Choosing moments to bound the energy of a seven-site cluster with 12 bonds in the extended Hubbard model

The seven sites have one orbital each, and the 12 bonds are 1–2–3–4–5–6, 1–5, 1–7, 2–5, 2–6, 3–5, 3–6 and 4–7. The Hamiltonian is H = −t Σ hᵢⱼ + U Σ nᵢ↑nᵢ↓ + V Σ (nᵢ − 1)(nⱼ − 1), where hᵢⱼ = Σσ (c†ᵢσ cⱼσ + h.c.) hops along a bond. Here t = −1, U = 8 and V = 3 on the bonds, so energies are in units of |t|.

E₀ is the lowest energy of this finite lattice model with seven electrons. Which of 12 families of constraints raise a lower bound on it most cheaply?

Bounds are rounded outwards (lower ones down, upper ones up). Unless stated otherwise, gaps and percentages come from the printed numbers.

The one-electron levels are −2.167, −1.618, −1, −0.658, 0.618, 1.142 and 3.683, so seven free electrons leave an open shell, with one in the orbital at −0.658, at a total of −10.23. With the interaction, the best determinant found gives E₀ ≤ −3.298, and a Lanczos vector of spin 1/2 over 1225 determinants gives E₀ ≤ −3.994. Their difference, 0.696, serves as the correlation energy.

A ground state chosen with total Sᶻ = ½ makes the matrix ⟨A†B⟩ positive semidefinite for A, B in any list of operators, and has ⟨A†(Σnᵢ − 7)⟩ = ⟨A†(Sᶻ − ½)⟩ = 0, so the least ⟨H⟩ under these conditions is a lower bound. The first list has 1, cᵢσ, nᵢ, nᵢ↑nᵢ↓, cᵢ↑cᵢ↓, the spins Sᵢ and their adjoints. Averaging over the symmetry (1↔4, 2↔3) leaves 178 unknown moments, and the bound is −9.816. No state has the optimal moments found. They make site 1 empty, single and double with probabilities p₀ = 0.000, p₁ = 1.000 and p₂ = 0.000, for which Cauchy–Schwarz limits √(⟨h₁₂⟩² + ⟨h₁₅⟩² + ⟨h₁₇⟩²) to √(8p₁)(√p₀ + √p₂) = 0.00, yet they have √(1.179² + 0.735² + 1.114²) = 1.78.

At site 1 the equations of motion are
  [c₁↑, H] = c₂↑ + c₅↑ + c₇↑ + 8n₁↓c₁↑ + φc₁↑,
  [n₁↓c₁↑, H] = 8n₁↓c₁↑ + φn₁↓c₁↑ + (n₁↓c₂↑ − S⁻₁c₂↓ + c†₂↓c₁↑c₁↓) + (n₁↓c₅↑ − S⁻₁c₅↓ + c†₅↓c₁↑c₁↓) + (n₁↓c₇↑ − S⁻₁c₇↓ + c†₇↓c₁↑c₁↓),
where φ = 3(n₂ − 1) + 3(n₅ − 1) + 3(n₇ − 1) is the potential of the other sites.
They suggest some of these 12 candidates, each taken together with adjoints, spin-rotated images and i ↔ j:
- Hubbard operators: nᵢ↓cᵢ↑ on the 7 sites
- bond hops: c†ᵢσ cⱼσ′ on the 12 bonds
- bond pairs: cᵢσ cⱼσ′ on the 12 bonds
- spin-dressed electrons: Sᶻᵢcⱼ↑ + S⁻ᵢcⱼ↓ on the 12 bonds
- charge-dressed electrons: nᵢcⱼ↑ on the 12 bonds
- pair-dressed holes: c†ⱼ↓cᵢ↑cᵢ↓ on the 12 bonds
- electron triples: cᵢ↑cᵢ↓cⱼ↑ on the 12 bonds
- spin twists: Sᵢ×Sⱼ on the 12 bonds
- distant charge dressings: nᵢcₖ↑ on the 8 pairs i, k two bonds apart
- distant pair dressings: c†ₖ↓cᵢ↑cᵢ↓ on the 8 pairs i, k two bonds apart
- two-site density matrices: ρ ⪰ 0 on the 12 bonds
- three-site density matrices: ρ ⪰ 0 on the 20 connected triples

Each round tries every candidate left. The table gives the share of the remaining gap that it closes, and in brackets the moments that it adds. Of those that close at least 2% and a third of the round's largest share, the best per added moment is kept. A row ends when its family is kept, and too large means over 3500 moments. We stop after six rounds. Figures for sets whose bounds aren't printed use unrounded values.

candidate | round 1 | round 2 | round 3 | round 4 | round 5 | round 6
Hubbard operators | 41% (74)
bond hops | 75% (538) | 59% (512) | 28% (458) | 14% (374) | 2% (282) | 3% (250)
bond pairs | 28% (294) | 1% (268) | 1% (268) | 12% (232) | 0% (182) | 0.1% (136)
spin-dressed electrons | 0% (436) | 12% (500) | 32% (786) | 51% (940)
charge-dressed electrons | 53% (390) | 59% (436) | 29% (463)
pair-dressed holes | 19% (362) | 4% (458) | 9% (698) | 24% (798) | 13% (1066)
electron triples | 0% (384) | 4% (356) | 3% (356) | 9% (284) | 0.1% (284) | 0.4% (106)
spin twists | 0% (109) | 0% (109) | 0% (109) | 0% (109) | 1% (91) | 1% (91)
distant charge dressings | 16% (217) | 51% (265)
distant pair dressings | 8% (196) | 7% (260) | 1% (387) | 6% (570) | 4% (758) | too large
two-site density matrices | 19% (40) | 8% (0) | 8% (0) | 2% (0) | 0% (0) | 0% (0)
three-site density matrices | 58% (1772) | 50% (1704) | 27% (1648) | 20% (1412) | 7% (1104) | too large

round | added | moments | largest block | seconds for the kept set | E₀ ≥ | gap/correlation energy
1 | Hubbard operators | 252 | 14 | 0.09 | −7.451 | 497%
2 | distant charge dressings | 517 | 19 | 0.3 | −5.678 | 242%
3 | charge-dressed electrons | 980 | 29 | 1.2 | −5.187 | 171%
4 | spin-dressed electrons | 1920 | 42 | 5.9 | −4.574 | 83%
5 | pair-dressed holes | 2986 | 55 | 19 | −4.496 | 72%
6 | bond hops | 3236 | 55 | 23 | −4.482 | 70%

The spin-dressed electrons work together with the Hubbard operators: they raise the bound by under 0.001 in round 1, but by 0.427 in round 2. Once the distant charge dressings are in, the gain from bond hops falls from 2.043 to 0.467. Leaving one family out of the final set multiplies its gap by 1.36 (Hubbard operators), 1.25 (distant charge dressings), 1.40 (charge-dressed electrons), 1.80 (spin-dressed electrons), 1.16 (pair-dressed holes) and 1.03 (bond hops).

Here are some uncertified moments of the optima found, beside the symmetry-averaged trial state's. Spin correlations are left out where the energy needn't fix them yet.

moment | round 1 | round 2 | round 6 | trial state
⟨n₁⟩ | 0.949 | 0.974 | 0.978 | 0.995
⟨n₂⟩ | 1.016 | 1.012 | 1.008 | 1.002
⟨n₅⟩ | 1.077 | 1.044 | 1.026 | 0.947
⟨n₆⟩ | 0.989 | 0.985 | 1.007 | 1.067
⟨n₇⟩ | 1.003 | 1.000 | 0.996 | 0.994
⟨n₁↑n₁↓⟩ | 0.141 | 0.095 | 0.095 | 0.092
⟨n₂↑n₂↓⟩ | 0.110 | 0.089 | 0.099 | 0.094
⟨n₅↑n₅↓⟩ | 0.185 | 0.114 | 0.120 | 0.045
⟨n₆↑n₆↓⟩ | 0.090 | 0.065 | 0.080 | 0.126
⟨n₇↑n₇↓⟩ | 0.145 | 0.079 | 0.085 | 0.071
⟨h₁₂⟩ | −0.968 | −0.847 | −0.820 | −0.857
⟨h₁₅⟩ | −0.712 | −0.551 | −0.559 | −0.531
⟨h₁₇⟩ | −1.101 | −0.894 | −0.838 | −0.797
⟨h₂₃⟩ | −0.474 | −0.478 | −0.375 | −0.135
⟨h₂₅⟩ | −0.566 | −0.571 | −0.424 | −0.263
⟨S₁·S₂⟩ | – | – | −0.276 | −0.329
⟨S₁·S₅⟩ | – | – | −0.151 | −0.177
⟨S₁·S₇⟩ | – | – | −0.314 | −0.305
⟨S₂·S₃⟩ | – | – | −0.025 | 0.122

The mean occupations per one-electron orbital, each rounded on its own, are:

level | round 1 | round 2 | round 6 | trial state
−2.167 | 1.974 | 1.798 | 1.759 | 1.707
−1.618 | 1.864 | 1.695 | 1.642 | 1.563
−1.000 | 1.401 | 1.362 | 1.331 | 1.481
−0.658 | 1.365 | 1.334 | 1.269 | 1.181
0.618 | 0.290 | 0.475 | 0.488 | 0.454
1.142 | 0.095 | 0.291 | 0.371 | 0.438
3.683 | 0.011 | 0.045 | 0.140 | 0.175

With the multipliers checked in interval arithmetic, the families kept give −4.482 ≤ E₀ ≤ −3.994. For other values of V, here is the bracket with the first list and Hubbard operators, and the share of it that one more family closes. Families that would need 1800 moments or more in the original model are left out.

V | 0 | 1 | 2 | 4 | 8
E₀ ≤ | −2.771 | −3.085 | −3.477 | −5.365 | −26.268
E₀ ≥ | −4.170 | −4.910 | −5.939 | −10.034 | −29.919
bond hops | 18% | 35% | 48% | 70% | 72%
bond pairs | 2% | 2% | 1% | 3% | 21%
spin-dressed electrons | 71% | 52% | 31% | 4% | 4%
charge-dressed electrons | 12% | 32% | 47% | 68% | 76%
pair-dressed holes | 5% | 7% | 7% | 3% | 12%
electron triples | 0% | 7% | 6% | 5% | 7%
spin twists | 0% | 0% | 0% | 0% | 0%
distant charge dressings | 1% | 21% | 38% | 60% | 63%
distant pair dressings | 1% | 7% | 9% | 4% | 8%
two-site density matrices | 12% | 14% | 12% | 7% | 13%